A ladder of bounds on the lowest ¹Σg⁺, ³Σu⁺ and ¹Σu⁺ levels of two electrons on charges 1, 3/2 and 1 (line, R = 2.5 bohr)

Two electrons move in the continuum around fixed point charges: X(1), X(2) and X(3) lie on a line in that order, with spacing R, where R = 2.5. In atomic units Ĥ = h₁ + h₂ + 1/r₁₂, with h = −∇²/2 − 1/r_X(1) − (3/2)/r_X(2) − 1/r_X(3). Energies omit the Coulomb energy among the centres, 2·(3/2)/2.5 + 1/5 = 1.4. The point group is D∞h, of whose rotations about the z axis only multiples of 45° are used to sort the states. In each of the sectors ¹Σg⁺ (totally symmetric), ³Σu⁺ (transforming like z) and ¹Σu⁺, the levels are E₀ ≤ E₁ ≤ …, with each multiplet counted once. Enclose E₀.

Bounds are rounded outwards (lower ones and ρ down, upper ones up). Percentage gaps come from the printed numbers.

The simplest bound unites the centres. With the hydrogen-like g_A = −∇²/2 − 3.5/r_A, h = (2/7)g_X(1) + (3/7)g_X(2) + (2/7)g_X(3), so dropping the repulsion and filling each g's shells gives at least −12.25 for singlets (1s²) and −7.65625 for triplets (1s 2s). The states of h below −0.28 are counted by the eigenvalues above 1 of its Birman–Schwinger kernel. Expanding that in 1518 Sturmians, with a bound on the rest, shows that eigenvalue number 32 is at most 0.971, so there are only 31: 6×σg + 5×σu + 4×πu + 2×πg + 2×δg + δu + φu. Gaussian orbitals |i⟩ approximate those, and 2×πu + 2×σg + πg + 2×σu + δg more allow for correlation. Bounds on their residuals prove h ≥ Σ eᵢ|i⟩⟨i| − 0.28(1 − P), where P projects on all 43. These are the main ones used below, with their radius about the centre of charge, their mean inverse distance from each kind of centre (which shows where they sit) and their e:

orbital | √⟨r²⟩ | ⟨1/r_X(1)⟩ | ⟨1/r_X(2)⟩ | e
1σg | 1.19 | 0.41 | 1.47 | −1.9344
1σu | 2.57 | 0.65 | 0.46 | −1.3022
2σg | 2.81 | 0.66 | 0.55 | −1.1577
3σg | 3.5 | 0.32 | 0.40 | −0.7101
2σu | 4.4 | 0.33 | 0.36 | −0.5979
3σu | 4.5 | 0.34 | 0.29 | −0.4872

¹Σg⁺ has 8·9/2 (σg⊗σg) + 7·8/2 (σu⊗σu) + 6·7/2 (πu⊗πu) + 3·4/2 (πg⊗πg) + 3·4/2 (δg⊗δg) + 1·2/2 (δu⊗δu) + 1·2/2 (φu⊗φu) = 99 configurations. ³Σu⁺ has 8·7 (σg⊗σu) + 6·3 (πu⊗πg) + 3·1 (δg⊗δu) = 77 configurations. ¹Σu⁺ has 8·7 (σg⊗σu) + 6·3 (πu⊗πg) + 3·1 (δg⊗δu) = 77 configurations. Without repulsion a configuration has its bare energy, the sum of its e. A state with an electron outside P is only known to lie above −1.9344 − 0.28 = −2.2144, a ceiling on every bound from these orbitals. Bazley's projection restores part of the repulsion: by Cauchy–Schwarz, 1/r₁₂ is at least the operator that is (Q r₁₂ Q)⁻¹ on a set Q of configurations and 0 elsewhere, so that replacement lowers every level.

Alone in Q, a configuration is lifted by 1/⟨r₁₂⟩, which is less than its true ⟨1/r₁₂⟩, while the others stay at their bare energies. The lowest few are:

sector | configuration | bare | ⟨r₁₂⟩ | bare + 1/⟨r₁₂⟩ | ⟨1/r₁₂⟩
¹Σg⁺ | (1σg)² | −1.9344 − 1.9344 = −3.8688 | 1.501 | −3.20 | 0.916
¹Σg⁺ | 1σg 2σg | −1.9344 − 1.1577 = −3.0921 | 2.784 | −2.73 | 0.514
¹Σg⁺ | 1σg 3σg | −1.9344 − 0.7101 = −2.6445 | 3.422 | −2.35 | 0.377
¹Σg⁺ | (1σu)² | −1.3022 − 1.3022 = −2.6044 | 3.211 | −2.29 | 0.479
³Σu⁺ | 1σg 1σu | −1.9344 − 1.3022 = −3.2366 | 2.847 | −2.89 | 0.402
³Σu⁺ | 1σg 2σu | −1.9344 − 0.5979 = −2.5323 | 4.166 | −2.29 | 0.310
³Σu⁺ | 1σu 2σg | −1.3022 − 1.1577 = −2.4599 | 4.649 | −2.24 | 0.251
³Σu⁺ | 1σg 3σu | −1.9344 − 0.4872 = −2.4216 | 4.310 | −2.19 | 0.277
¹Σu⁺ | 1σg 1σu | −1.9344 − 1.3022 = −3.2366 | 2.462 | −2.83 | 0.504
¹Σu⁺ | 1σg 2σu | −1.9344 − 0.5979 = −2.5323 | 4.085 | −2.29 | 0.368
¹Σu⁺ | 1σu 2σg | −1.3022 − 1.1577 = −2.4599 | 2.052 | −1.97 | 0.676
¹Σu⁺ | 1σg 3σu | −1.9344 − 0.4872 = −2.4216 | 4.297 | −2.19 | 0.289

With Q made of all configurations of the lowest orbitals (41 s in all), each sector's first two levels are bounded as follows:

orbitals | size of Q in ¹Σg⁺ | E₀ ≥ | E₁ ≥ | size of Q in ³Σu⁺ | E₀ ≥ | E₁ ≥ | size of Q in ¹Σu⁺ | E₀ ≥ | E₁ ≥
1 | 1 | −3.2024 | −3.0921 | 0 | −3.2366 | −2.5323 | 0 | −3.2366 | −2.5323
2 | 2 | −3.1990 | −3.0921 | 1 | −2.8854 | −2.5323 | 1 | −2.8305 | −2.5323
3 | 4 | −3.1900 | −2.6739 | 2 | −2.8781 | −2.5323 | 2 | −2.8270 | −2.5323
5 | 5 | −3.1864 | −2.6739 | 2 | −2.8781 | −2.5323 | 2 | −2.8270 | −2.5323
8 | 9 | −3.1809 | −2.6728 | 4 | −2.8774 | −2.5323 | 4 | −2.8239 | −2.5323
12 | 16 | −3.1770 | −2.6636 | 9 | −2.8695 | −2.4216 | 9 | −2.8127 | −2.4216
18 | 29 | −3.1740 | −2.6623 | 18 | −2.8688 | −2.2892 | 18 | −2.8116 | −2.2765
31 | 54 | −3.1714 | −2.6587 | 40 | −2.8668 | −2.2878 | 40 | −2.8086 | −2.2759
37 | 75 | −3.1624 | −2.6552 | 59 | −2.8620 | −2.2840 | 59 | −2.7975 | −2.2700
43 | 99 | −3.1448 | −2.6316 | 77 | −2.8599 | −2.2832 | 77 | −2.7960 | −2.2692

For a normalized ψ of K symmetrized correlated Gaussians, λ = ⟨Ĥ⟩ is an upper bound and r = (Ĥ − λ)ψ is the residual. If λ < ρ ≤ E₁, then (Ĥ − E₀)(Ĥ − ρ) ≥ 0, which gives Temple's E₀ ≥ λ − ‖r‖²/(ρ − λ). Even with half its kinetic energy, h is certified to stay above −3.3. So with T the electrons' kinetic energy and any s > 0, Ĥ + c ≥ (T + s)/2 for c = 6.6 + s/2. Dividing the product by Ĥ + c discounts the residual's short wavelengths, and gives the weighted bound E₀ ≥ λ − μ(ρ + c)/(ρ − λ) for a certified μ ≥ 2⟨r|(T + s)⁻¹|r⟩. Both norms are rounded up far enough to cover the rounding of λ.

¹Σg⁺ has ρ = −2.632, s = 2 and c = 7.6:

K | λ | ‖r‖² | μ | Temple's bound | weighted bound | seconds
4 | −3.082 | 1.44 | 0.0566 | −6.29 | −3.707 | 0.2
8 | −3.104 | 1.07 | 0.0203 | −5.38 | −3.318 | 0.6
16 | −3.1126 | 0.468 | 0.00367 | −4.087 | −3.1506 | 1.3
32 | −3.11406 | 0.278 | 0.000551 | −3.691 | −3.11974 | 2.7
64 | −3.114267 | 0.0908 | 4.76×10⁻⁵ | −3.303 | −3.114758 | 7.3
128 | −3.1142848 | 0.0332 | 3.25×10⁻⁶ | −3.1832 | −3.1143183 | 21
256 | −3.11428588 | 0.0168 | 3.64×10⁻⁷ | −3.1492 | −3.11428963 | 79

In the last row ρ − λ = 0.48228588, so the weighted bound subtracts 3.64×10⁻⁷·4.968/0.48228588 ≤ 0.00000375.

³Σu⁺ has ρ = −2.284, s = 2 and c = 7.6:

K | λ | ‖r‖² | μ | Temple's bound | weighted bound | seconds
4 | −2.822 | 1.25 | 0.0514 | −5.15 | −3.330 | 0.2
8 | −2.847 | 0.846 | 0.0169 | −4.35 | −3.007 | 0.5
16 | −2.8548 | 0.411 | 0.00319 | −3.575 | −2.8846 | 1.1
32 | −2.85614 | 0.210 | 0.000464 | −3.224 | −2.86046 | 2.4
64 | −2.856330 | 0.0850 | 3.97×10⁻⁵ | −3.005 | −2.856699 | 6.8
128 | −2.8563453 | 0.0330 | 3.45×10⁻⁶ | −2.9141 | −2.8563774 | 22
256 | −2.85634652 | 0.0137 | 4.79×10⁻⁷ | −2.8803 | −2.85635097 | 76

In the last row ρ − λ = 0.57234652, so the weighted bound subtracts 4.79×10⁻⁷·5.316/0.57234652 ≤ 0.00000445.

¹Σu⁺ has ρ = −2.27, s = 2 and c = 7.6:

K | λ | ‖r‖² | μ | Temple's bound | weighted bound | seconds
4 | −2.759 | 1.38 | 0.0503 | −5.59 | −3.308 | 0.2
8 | −2.780 | 0.844 | 0.0172 | −4.44 | −2.960 | 0.5
16 | −2.7875 | 0.491 | 0.00339 | −3.737 | −2.8225 | 1.1
32 | −2.78891 | 0.208 | 0.000549 | −3.190 | −2.79455 | 2.5
64 | −2.789119 | 0.102 | 5.53×10⁻⁵ | −2.986 | −2.789687 | 6.4
128 | −2.7891409 | 0.0380 | 4.21×10⁻⁶ | −2.8624 | −2.7891842 | 19
256 | −2.78914233 | 0.0173 | 6.28×10⁻⁷ | −2.8225 | −2.78914878 | 69

In the last row ρ − λ = 0.51914233, so the weighted bound subtracts 6.28×10⁻⁷·5.33/0.51914233 ≤ 0.00000645.

Here are the lower bounds together. In brackets is each one's gap to the best upper bound, relative to the ionization energy (the ion's ground energy, from a separate trial function, less this level's upper bound: −1.934 + 3.114 = 1.180 for ¹Σg⁺, −1.934 + 2.856 = 0.922 for ³Σu⁺, −1.934 + 2.789 = 0.855 for ¹Σu⁺).

method | ¹Σg⁺ | ³Σu⁺ | ¹Σu⁺
united centres | −12.25 (774%) | −7.657 (521%) | −12.25 (1107%)
bare | −3.8688 (64%) | −3.2366 (41%) | −3.2366 (52%)
Bazley, one configuration | −3.2024 (7.5%) | −2.8854 (3.2%) | −2.8305 (4.8%)
Bazley, 43 orbitals | −3.1448 (2.6%) | −2.8599 (0.39%) | −2.7960 (0.80%)
Temple | −3.1492 (3.0%) | −2.8803 (2.6%) | −2.8225 (3.9%)
weighted | −3.11428963 (0.00032%) | −2.85635097 (0.00048%) | −2.78914878 (0.00075%)
E₀ ∈ | [−3.11428963, −3.11428588] | [−2.85635097, −2.85634652] | [−2.78914878, −2.78914233]

³Σu⁺ − ¹Σg⁺ is in [0.25793491, 0.25794311], and the first row whose bound on ³Σu⁺ proves that order is "Bazley, one configuration". ¹Σu⁺ − ¹Σg⁺ is in [0.32513710, 0.32514730], and the first row whose bound on ¹Σu⁺ proves that order is "Bazley, one configuration". Adding 1.4 for the centres puts ¹Σg⁺ below −1.714, at least 0.089 below separated centres with one 1s electron on a charge 3/2 and one 1s electron on a charge 1 (−9/8 − 1/2 = −1.625), which is not the only way to break up. Adding 1.4 for the centres puts ³Σu⁺ above −1.457, at least 0.168 above separated centres with one 1s electron on a charge 3/2 and one 1s electron on a charge 1. The lowest triplet is ³Σu⁺, as the same methods give ³Σg⁺ ≥ −2.7260, ³Πu ≥ −2.4548, ³Πg ≥ −2.2891 and at least −2.2212 in every other sector. The last trial functions have these means, which are not bounds (Σ runs over the electrons, and equivalent centres are averaged):

state | kinetic energy | r₁₂ | 1/r₁₂ | Σ1/r_X(1) | Σ1/r_X(2)
¹Σg⁺ | 1.518 | 2.18 | 0.604 | 0.899 | 2.292
³Σu⁺ | 1.627 | 3.16 | 0.358 | 1.070 | 1.801
¹Σu⁺ | 1.764 | 2.90 | 0.402 | 1.044 | 1.911